A donor with three different masses

The masses along x, y and z are 1, 2.5 and 4. In effective atomic units H = ½p_x² + 0.2p_y² + 0.125p_z² − 1/r. Enclose E, the lowest level with even parity under x → −x, odd parity under y → −y and odd parity under z → −z, in the 3D continuum.

Bounds are rounded outwards (lower ones down, upper ones up). Gaps and percentages come from the printed numbers.

Lowering every inverse mass to 0.25 leaves a Coulomb level with n = 3, so E ≥ −1/(2·0.25·3²) ≥ −0.2223. The kinetic energy contains 0.125(p_x² + p_y² + p_z²) and 0.075(p_x² + p_y²). Each can take part of the charge, as a Coulomb problem in 3 and 2 dimensions with n ≥ 3 and 3/2. Shares in the ratio 2.25 : 0.3375 give E ≥ −1/5.175 ≥ −0.1933. From above, the trial function r² e^(−λr) with nℓ, abs(m) = 3d, 1 has ⟨H⟩ = (59/280)λ² − (1/3)λ, and λ = 0.79 gives E ≤ −0.1318.

To prove E ≥ ε, show that H − ε has no negative eigenvalue. For a share t of the kinetic energy, write H − ε = [t(p² + λ²)/2 − 1/r] + W. The bracket is diagonal in the Sturmians, which are Coulomb functions with the common exponent λ and ⟨1/r⟩ = 1. Its entries are tλn − 1, with n = radial nodes + ℓ + 1, so only the first few are negative. W is a sum of squares ‖Xψ‖². Projecting each Xψ on a few Sturmians can only lower it, and leaves a finite matrix (Bazley–Fox).

Take t = 0.25, λ = 1.1 and ε = −0.1513, so that W = 0.375p_x² + 0.075p_y² + 0.00005. Drop the last term, which is positive. Let c₁ to c₈ be ψ's coefficients on (nℓ, abs(m)) = (3d, 1), (4d, 1), (5d, 1), (5g, 3), (5g, 1), (6d, 1), (6g, 3), (6g, 1). The bracket is nonnegative on all others, and on these it gives
  −0.175c₁² + 0.1c₂² + 0.375c₃² + 0.375c₄² + 0.375c₅² + 0.65c₆² + 0.65c₇² + 0.65c₈².
Projected on n ≤ 5, the term in p_x² adds
  0.1719(c₁ + (2√6/15)c₂ − (√21/21)c₃ − √2 c₄ + (√14/7)c₅ − (√14/35)c₆ − (√5/5)c₇ + (√35/35)c₈)²
  + 0.1650(c₂ − (√21/14)c₆ − (√30/4)c₇ + (√210/28)c₈)².
The term in p_y² adds
  0.1045(c₁ + (17√6/114)c₂ − 0.1149c₃ + (25√2/76)c₄ + 0.5275c₅ − (2√14/133)c₆ + (5√5/76)c₇ + 0.1668c₈)²
  + 0.1107(c₂ + (9√14/119)c₃ − (√3/102)c₄ − (√21/238)c₅ − (4√21/119)c₆ + (5√30/68)c₇ + 0.4567c₈)²
  + 0.07487(c₃ − (√42/108)c₄ − (√6/36)c₅ + (√6/4)c₆ − (√105/54)c₇ − (√15/18)c₈)²
  + 0.04583(c₄ + (√10/10)c₇)²
  + 0.04583(c₅ + (√10/10)c₈)²
  + 0.04125(c₆)²
  + 0.04125(c₇)²
  + 0.04125(c₈)².
The sum has the diagonal 0.101, 0.408, 0.468, 0.788, 0.499, 0.742, 1.06, 0.774. Eliminating c₈ down to c₁ gives the pivots 0.774, 1.05, 0.735, 0.497, 0.751, 0.462, 0.338, 0.0084. With no negative pivots, E ≥ −0.1513.

Now every square is projected on n ≤ N + 1 and ℓ ≤ max ℓ + 1. The upper bound is Rayleigh–Ritz's on n ≤ N, with its own λ, and both are checked in interval arithmetic.
N | max ℓ | functions | λ | t | lower | upper | gap/binding | seconds, given λ
3 | 2 | 1 | 1.1 | 0.247 | −0.1496 | −0.131 | 0.13 | 0.04
4 | 3 | 2 | 1.1 | 0.24 | −0.1495 | −0.131 | 0.13 | 0.04
5 | 4 | 5 | 1.1 | 0.23 | −0.14354 | −0.1415 | 0.014 | 0.04
7 | 6 | 14 | 1.1 | 0.23 | −0.14283 | −0.14257 | 0.0018 | 0.05
9 | 8 | 30 | 1.5 | 0.12 | −0.142713 | −0.142674 | 2.7e-4 | 0.05
12 | 11 | 70 | 1.5 | 0.12 | −0.1426935 | −0.1426900 | 2.5e-5 | 0.07
16 | 12 | 154 | 1.5 | 0.12 | −0.14269184 | −0.142691630 | 1.5e-6 | 0.1
22 | 14 | 336 | 2 | 0.071 | −0.1426917088 | −0.1426916988 | 7.0e-8 | 0.3
The binding energy obeys 0.1426916988 ≤ −E ≤ 0.1426917088, and relative gaps use its lower end. The earlier lower bounds fall short of the best upper one by 56% (heaviest mass), 35% (split charge) and 6.0% (the worked projection).

At N = 12 and ε = −0.1426935, W = 0.44p_x² + 0.14p_y² + 0.065p_z² + 0.0076935. Without the term in p_x², the bound is −0.196; without p_y², the bound is −0.226; without p_z², the bound is −0.182.

Keeping only the lowest angular momenta, at N = 12 and the same λ, with t searched afresh:
max ℓ | its weight in ψ at N = 22 (uncertified) | lower | upper
2 | 0.9378 | −0.155 | −0.131
4 | 0.0584 | −0.14349 | −0.1416
6 | 0.0035 | −0.142753 | −0.142607
8 | 2.2e-4 | −0.1426973 | −0.1426843

The best Ritz function's moments (uncertified), with the first trial's in brackets, are ⟨1/r⟩ ≈ 0.285 (0.263), ⟨x²⟩ ≈ 5.03 (3.20), ⟨y²⟩ ≈ 8.30 (9.61), ⟨z²⟩ ≈ 6.16 (9.61), ⟨p_x²⟩ ≈ 0.0585 (0.0892), ⟨p_y²⟩ ≈ 0.310 (0.267) and ⟨p_z²⟩ ≈ 0.411 (0.267).

Other levels, bounded the same way:
sector | level | lower | upper | level − E ≥ | ≤
even in x, even in y, even in z | 1 | −1.02811 | −1.02799 | −0.88542 | −0.88529
even in x, even in y, odd in z | 1 | −0.32664 | −0.32663 | −0.18395 | −0.18393
even in x, odd in y, even in z | 1 | −0.27527 | −0.27526 | −0.13258 | −0.13256

Varying the mass along z:
mass along z | binding at least | at most
1.2 | 0.08636 | 0.08637
2.8 | 0.12474 | 0.12476
4 | 0.14269 | 0.14270
5.6 | 0.16026 | 0.16027